The magnetization curve of the spin-1 XXZ comb with single-ion anisotropy

Each cell n ∈ ℤ has spins aₙ and bₙ of length 1 (ħ = 1), and

H = H₀ − h Sᶻ_total, with H₀ = Σₙ [aˣₙaˣₙ₊₁ + aʸₙaʸₙ₊₁ + 0.5 (aᶻₙaᶻₙ₊₁ + aᶻₙbᶻₙ) + aˣₙbˣₙ + aʸₙbʸₙ − (aᶻₙ)² − (bᶻₙ)²].

Bound M, the ground state's Sᶻ per cell, for h ≥ 0.

Bounds on energies, M and h are rounded outwards (lower ones down, upper ones up). Widths come from the printed bounds.

Let e(h) be the ground-state energy per cell. At h = 2, the translates of

K = aˣ₁aˣ₂ + aʸ₁aʸ₂ + 0.5 aᶻ₁aᶻ₂ + aˣ₁bˣ₁ + aʸ₁bʸ₁ + 0.5 aᶻ₁bᶻ₁ − 0.5 (aᶻ₁)² − 0.5 (aᶻ₂)² − (bᶻ₁)² − 1.25 aᶻ₁ − 0.75 aᶻ₂ − 2 bᶻ₁

add up to H. The lowest sectors of K begin at −4.301 for total Sᶻ = 0 (7 states), −5.5865 for 1 (6), −5.435 for 2 (3) and −5 for 3 (1). So e(2) ≥ −5.587.

Below, L ≤ e comes in the same way from clusters of up to seven spins, with optimized weights. These are separate certificates, which are not printed, and L(2) = −5.342 improves on the bound from K. A matrix-product state with ⟨H₀⟩ ≤ ε and magnetization m (both rounded safely) gives e ≤ U = ε − hm, rounded up. Reversing all spins shows that M ≥ 0 for h > 0. A ground state at h is a trial state at h′, so (h′ − h)M ≤ U(h) − L(h′), and the best h′ on each side gives the last column. A cluster certificate proves M = 2 for h > 2.803.

h | ε | m | U | L | proved M
0 | −3.5895 | 0 | −3.5895 | −3.649 | within ±0.31
0.25 | −3.547 | 0.1979 | −3.5964 | −3.667 | 0 to 0.68
0.5 | −3.3844 | 0.6476 | −3.7082 | −3.766 | 0.16 to 1.00
0.75 | −3.2541 | 0.861 | −3.8998 | −3.972 | 0.53 to 1.10
1 | −3.1488 | 0.9826 | −4.1314 | −4.212 | 0.73 to 1.18
1.25 | −3.0585 | 1.062 | −4.386 | −4.456 | 0.82 to 1.26
1.5 | −2.9228 | 1.1607 | −4.6638 | −4.719 | 0.92 to 1.36
1.75 | −2.7526 | 1.2653 | −4.9668 | −5.012 | 1.02 to 1.49
2 | −2.5372 | 1.38 | −5.2972 | −5.342 | 1.15 to 1.57
2.25 | −2.2547 | 1.5127 | −5.6582 | −5.707 | 1.29 to 1.69
2.5 | −1.8583 | 1.6792 | −6.0563 | −6.08 | 1.42 to 1.84
2.75 | −1.2619 | 1.9058 | −6.5028 | −6.514 | 1.69 to 1.99
3 | −1 | 2 | −7 | −7 | 2

The trial magnetization rises at every step of this grid until it saturates.

At h = 1.5, the rows 0.75 and 2 give (−3.972 + 4.6638)/0.75 ≤ M ≤ (−4.6638 + 5.342)/0.5. That interval depends on the cluster (a run of sites in the order a₁, b₁, a₂, …) as follows. The row a₁b₁a₂ beats the −5.587 of K on the same cluster, because K has simple weights in place of the optimal ones.

best of up to three clusters of each length, by the sum of both L | L(0.75) | L(2) | M(1.5) | width, as a part of saturation | time
a₁b₁a₂ | −4.38 | −5.569 | 0.37 to 1.82 | 73% | 0.03 s
a₁…b₂ | −4.308 | −5.558 | 0.47 to 1.79 | 66% | 0.04 s
a₁…a₃ | −4 | −5.42 | 0.88 to 1.52 | 32% | 0.2 s
a₁…b₃ | −3.992 | −5.412 | 0.89 to 1.50 | 31% | 0.4 s
first table (up to 7 spins) | −3.972 | −5.342 | 0.92 to 1.36 | 22% | 2 s

The rounded table can't prove an exactly flat plateau, but it limits how wide one can be. A state of magnetization M has ⟨H₀⟩ ≥ L + hM for every row of the first table. To be a ground state it must lie at or below every trial energy, which is possible only between the fields listed here for chosen values of M.

M | ⟨H₀⟩ ≥ | lowest h | highest h
0 | −3.649 | 0 | (−3.3844 + 3.649)/0.6476 ≤ 0.41
1 | −3.206 | (−3.206 + 3.3844)/(1 − 0.6476) ≥ 0.50 | (−2.7526 + 3.206)/(1.2653 − 1) ≤ 1.71